20 strictly correlated electrons in a dome-shaped dot with a power-law core

In the continuous plane, 20 electrons have a density ρ that is the sum of a part ∝ (1 + r²/4)⁻⁵, holding 2, and a part ∝ (1 − r²/36)³ for r < 6, holding 18. Pairs at distance d repel with w = exp(−d/5)/d. V is the least mean repulsion of any plan, a joint distribution of the 20 positions with density ρ.

Bounds on V are rounded outwards (lower ones down, upper ones up), and percentages come from the printed numbers unless stated otherwise.

A first bound uses only ∫r²ρ = 2·(4/3) + 18·7.2 = 1984/15. As Σ_{i<j} d² = 20Σ|r_i|² − |Σr_i|², the mean d² of the 190 pairs is at most (2/19)·(1984/15) ≈ 13.9, and since w is falling and convex in d², V is at least 190 times w at that d²: V ≥ 24.1.

Upper bounds. The mean number N(r) within r is 1, 2, … at r = 0.521, 0.769, 0.980, 1.18, 1.36, 1.54, 1.72, 1.89, 2.06, 2.23, 2.40, 2.58, 2.76, 2.94, 3.14, 3.36, 3.61, 3.90, 4.30. Cut ρ into 2000 thin annuli of equal weight, deal them into 100 equally likely configurations, optimize each one's angles and rotate it at random. Placing electrons at N(r) = t, 1 + t, 2 + t, … for 0 < t < 1 gives V ≤ 43.206, the zigzag t, 2 − t, 2 + t, 4 − t, 4 + t, … gives 43.135, and annealing the deal gives 43.064 (22 s).

Lower bounds. Suppose w ≥ g = u(r) + u(r′) + Σ_{l≤L} K_l(r, r′) cos lθ at all radii and mutual angles θ, where each kernel K_l is positive semidefinite. Summed over all pairs and self-pairs, its term is a sum of squared multipole moments, which average at least those of ρ (zero for l > 0). So V ≥ 19∫ρu + ½∬ρρK₀ − ½Σ∫ρK_l(r, r). A semidefinite program finds g in 20 radial splines, and interval arithmetic checks it everywhere, lowering it slightly where needed. Gaps to the best plan are relative to its repulsion:
L | unknowns | V ≥ | gap | time | g at r = r′ = 2.2
0 | 210 | 23.385 | 46% | 3 s | 0.094
1 | 420 | 34.611 | 20% | 6 s | 0.172 + 0.121 cos θ
2 | 630 | 39.327 | 8.7% | 9 s | 0.224 + 0.198 cos θ + 0.068 cos 2θ
3 | 840 | 41.437 | 3.8% | 10 s | 0.259 + 0.251 cos θ + 0.111 cos 2θ + 0.039 cos 3θ
4 | 1050 | 42.381 | 1.6% | 9 s | 0.284 + 0.290 cos θ + 0.143 cos 2θ + 0.064 cos 3θ + 0.022 cos 4θ
6 | 1470 | 42.955 | 0.25% | 15 s | 0.313 + 0.338 cos θ + 0.182 cos 2θ + 0.096 cos 3θ + 0.047 cos 4θ + 0.020 cos 5θ + 0.006 cos 6θ
8 | 1890 | 43.012 | 0.12% | 21 s | 0.321 + 0.352 cos θ + 0.195 cos 2θ + 0.107 cos 3θ + 0.055 cos 4θ + 0.026 cos 5θ + 0.011 cos 6θ + 0.003 cos 7θ + 0.001 cos 8θ
12 | 2730 | 43.017 | 0.11% | 34 s | 0.321 + 0.352 cos θ + 0.194 cos 2θ + 0.106 cos 3θ + 0.055 cos 4θ + 0.026 cos 5θ + 0.010 cos 6θ + 0.003 cos 7θ + 0.001 cos 8θ
Terms of g under 0.0005 in size are left out.

So 43.017 ≤ V ≤ 43.064. What follows is uncertified. In the best plan, multipole fluctuations account for 6% of the unrounded gap (l = 1), 10% (l = 2), 2% (l = 3), 2% (l = 4), 4% (l = 5) and 2% (l = 6). The rest is any other l, w − g on the plan's pairs, and discretization.

The bound's derivative approximates the Kantorovich potential v = δV/δρ; a trap −v would balance the repulsion. The last three columns are averages over the best plan, for an electron at r and for the count within r:
r | N(r) | ρ | v − v(4.9) | outward force | distance to nearest neighbour | count's variance
0.23 | 0.21 | 1.2 | 6.29 | 0.54 | 0.99 | 0.2
0.4 | 0.61 | 1.2 | 6.15 | 0.90 | 0.99 | 0.2
0.92 | 2.71 | 0.84 | 5.44 | 1.6 | 1.0 | 0.3
1.3 | 4.66 | 0.66 | 4.79 | 1.8 | 1.1 | 0.6
1.7 | 6.89 | 0.54 | 4.09 | 1.8 | 1.2 | 0.4
2.1 | 9.23 | 0.45 | 3.39 | 1.7 | 1.4 | 0.4
2.4 | 10.98 | 0.38 | 2.89 | 1.7 | 1.4 | 0.5
2.8 | 13.23 | 0.31 | 2.25 | 1.5 | 1.6 | 0.3
3.2 | 15.27 | 0.23 | 1.66 | 1.4 | 1.7 | 0.6
3.7 | 17.34 | 0.15 | 1.04 | 1.1 | 2.0 | 0.8
4.5 | 19.34 | 0.053 | 0.283 | 0.77 | 2.4 | 0.2
4.9 | 19.78 | 0.024 | 0 | 0.64 | 2.7 | 0.2

How closely the rounded series for g follow w at r = r′ = 2.2 (rounded and not yet lowered, they can slightly exceed it):
θ | w | L = 1 | L = 2 | L = 4 | L = 12
15° | 1.552 | 0.289 | 0.474 | 0.744 | 0.937
30° | 0.699 | 0.277 | 0.429 | 0.596 | 0.660
45° | 0.424 | 0.258 | 0.364 | 0.422 | 0.425
60° | 0.293 | 0.233 | 0.289 | 0.283 | 0.291
75° | 0.218 | 0.203 | 0.216 | 0.201 | 0.218
90° | 0.173 | 0.172 | 0.156 | 0.163 | 0.173
105° | 0.143 | 0.141 | 0.114 | 0.141 | 0.142
120° | 0.122 | 0.112 | 0.091 | 0.121 | 0.122
150° | 0.101 | 0.067 | 0.087 | 0.093 | 0.100
180° | 0.094 | 0.051 | 0.094 | 0.095 | 0.094

Each program's dual is a relaxed pair distribution. In any plan 20 + 2⟨Σ_{i<j} cos lθ⟩ is a mean square, but these distributions need to keep it nonnegative only for l ≤ L:
l | L = 1 | L = 2 | L = 4 | L = 12 | plan
1 | 0.1 | 0.2 | 0.1 | 0.2 | 0.2
2 | −351 | 0.3 | 0.6 | 0.3 | 0.2
3 | 75 | −336 | 3 | 2.4 | 1.5
4 | 373 | 91 | 1.0 | 5 | 4
5 | −68 | 50 | −263 | 1.6 | 2.2
6 | −304 | 335 | 119 | 20 | 25